Cutting a C₁₄H₁₄ non-Kekulé diradical with one hexagon into fragments: lower bounds in the Hubbard model

The molecule is C₁₄H₁₄, with the SMILES [CH2]C([CH2])=CC1=CC(=C)C(C=C)=CC1=C. Its 14 carbons, numbered in that order, have one π orbital each, and the 14 bonds are 1–2–3, 4–5–6–7–8, 9–10–11, 12–13–14, 2–4, 5–13, 7–9 and 9–12. The Hamiltonian is H = −t Σ hᵢⱼ + U Σ nᵢ↑nᵢ↓, where hᵢⱼ = Σσ (c†ᵢσ cⱼσ + h.c.) hops along a bond. Here t = 1 and U = 4, so energies are in units of t.

We bound E₀, the lowest energy of this finite lattice model with 14 π electrons, using interacting pieces of at most six atoms.

Bounds are rounded outwards (lower ones down, upper ones up, after a tiny safety margin that can shift even round values), unless marked “about”. Gaps and percentages come from the printed numbers.

From above, the best determinant found, with Sᶻ = 1, gives −6.440 and a matrix-product state of bond dimension 200 gives E₀ ≤ −7.692, with a hopping energy of −12.9. For a lower bound, put xᵢ = nᵢ − 1 and qᵢ = xᵢ²/2. Since Σxᵢ = 0, the on-site terms equal 4Σqᵢ. If H is cut into pieces, E₀ is at least the sum of their lowest eigenvalues, each taken over all electron numbers N and spins S (Anderson's bound).

Start with the stars (an atom and its neighbours). A piece that lies inside a larger one is dropped. Each term is shared equally among those of the nine pieces that contain it. Like pieces share a row.

piece | how many | N, S | energy ≥
−(h₁₂ + h₂₃) − (1/2)h₂₄ + 4(q₁ + q₃) + 2q₂ + (4/3)q₄ | 1 | 4, 1 | −1.6170
−(1/2)(h₂₄ + h₄₅) + 2q₂ + (4/3)q₄ + q₅ | 1 | 3, 1/2 | −0.7762
−(1/2)(h₄₅ + h₅₆ + h₅,₁₃) + (4/3)(q₄ + q₆ + q₁₃) + q₅ | 1 | 4, 1 | −1.0868
−(1/2)(h₅₆ + h₆₇) + q₅ + (4/3)(q₆ + q₇) | 2 | 3, 1/2 | −0.8247
−(1/2)(h₅,₁₃ + h₁₂,₁₃) − h₁₃,₁₄ + q₅ + (4/3)(q₁₂ + q₁₃) + 4q₁₄ | 2 | 4, 1 | −1.4254
−(1/2)(h₇₉ + h₉,₁₀ + h₉,₁₂) + (4/3)(q₇ + q₁₂) + q₉ + 2q₁₀ | 1 | 4, 1 | −1.0426
−(1/2)h₉,₁₀ − h₁₀,₁₁ + q₉ + 2q₁₀ + 4q₁₁ | 1 | 3, 1/2 | −1.1619

So E₀ ≥ −1.6170 − 0.7762 − 1.0868 − 2×0.8247 − 2×1.4254 − 1.0426 − 1.1619 = −10.1847. The pieces' ground states disagree: ⟨h₆₇⟩ is 0.76 in {6, 7, 8, 9} but 1.17 in {5, 6, 7} (the symmetry-averaged trial state has 0.85), and ⟨q₉⟩ is 0.045 in {9, 10, 11} but 0.168 in {7, 9, 10, 12} (the trial state has 0.120). Moving a little of a term to the piece where it contributes the higher energy raises the sum.

The next table tunes the shares, then adds a free-electron piece that spans the whole graph (its minimum is −Σ|one-electron levels|), and then lets overlapping pieces trade terms Sᵢ·Sⱼ, xᵢxⱼ and longer hops that cancel in the sum. A linking piece is a bond that those rings miss, with its neighbours if that makes at most six.

pieces | how many | atoms in each | equal | tuned | free piece | trades | gap/hopping energy | seconds
bonds | 14 | 2 | −17.498 | −17.306 | −13.370 | −13.370 | 44% | 1.9
stars | 9 | 3–4 | −10.185 | −8.754 | −8.754 | −8.665 | 7.5% | 2.8
connected triples | 19 | 3 | −11.665 | −10.610 | −10.491 | −10.388 | 21% | 4.6
hexagons with linking pieces | 6 | 4–6 | −9.891 | −8.507 | −8.507 | −8.343 | 5.0% | 10
connected sets of four | 27 | 4 | −11.516 | −8.744 | −8.744 | −8.454 | 5.9% | 25
bonds with all their neighbours | 9 | 5–6 | −10.092 | −8.326 | −8.326 | −8.167 | 3.7% | 23

For the bonds with all their neighbours, the three steps remove 74%, 0% and 7% of the equal shares' gap. Without the free piece, the tuned bonds do worse than simply dropping U, which gives about −16.57.

Here is a whole certificate on the bonds with all their neighbours, with the shares from the column “tuned” rounded. One piece is left with no terms. A piece's slack is its mean in the trial state less its bound.

piece | copies | N, S | energy ≥ | slack
−(h₁₂ + h₂₃ + h₂₄) − 0.3h₄₅ + 4(q₁ + q₂ + q₃) + 3.25q₄ − 0.25q₅ | 1 | 4, 1 or 6, 1 | −1.849 | 0.071
0.05(q₄ + q₅) | 1 | 2, 0 or 2, 1 | −0.001 | 0.012
−0.55h₄₅ − 0.65h₅₆ − 0.4h₅,₁₃ − 0.15h₆₇ + 0.6q₄ + 3.3q₅ + 1.85q₆ − 0.1q₇ + 0.15q₁₃ | 1 | 5, 1/2 | −1.061 | 0.163
−0.15(h₄₅ + h₅₆ + h₁₃,₁₄) − 0.2h₅,₁₃ − 0.1h₁₂,₁₃ + 0.1(q₄ + q₆) + q₅ − 0.05q₁₂ + 0.7q₁₃ + 0.65q₁₄ | 1 | 6, 0 | −0.455 | 0.050
−0.2h₅₆ − 0.65(h₆₇ + h₇₈) − 0.4h₇₉ + 1.95q₆ + 2.7q₇ + 2.65q₈ + 0.05q₉ | 1 | 5, 1/2 | −1.137 | 0.107
−0.4(h₅,₁₃ + h₉,₁₂) − 0.9h₁₂,₁₃ − 0.85h₁₃,₁₄ − 0.1q₅ + 0.15q₉ + 3.35(q₁₂ + q₁₄) + 3.15q₁₃ | 1 | 4, 0 or 6, 0 | −1.560 | 0.120
−0.2h₆₇ − 0.35h₇₈ − 0.3h₇₉ − 0.1h₉,₁₀ − 0.15h₉,₁₂ + 0.1(q₆ + q₁₂) + 1.45q₇ + 1.35q₈ + q₉ | 1 | 6, 0 | −0.642 | 0.052
−0.3h₇₉ − 0.9h₉,₁₀ − 0.45h₉,₁₂ − h₁₀,₁₁ − 0.05q₇ + 2.8q₉ + 4(q₁₀ + q₁₁) + 0.6q₁₂ | 1 | 5, 1/2 | −1.655 | 0.091

So E₀ ≥ −1.849 − 0.001 − 1.061 − 0.455 − 1.137 − 1.560 − 0.642 − 1.655 = −8.360. The slacks add up to 0.666, which is this certificate's gap up to rounding, and 24% of that lies in the piece on {4, 5, 6, 7, 13}. The best entry in the table of all the cuts gives −8.167 ≤ E₀ ≤ −7.692.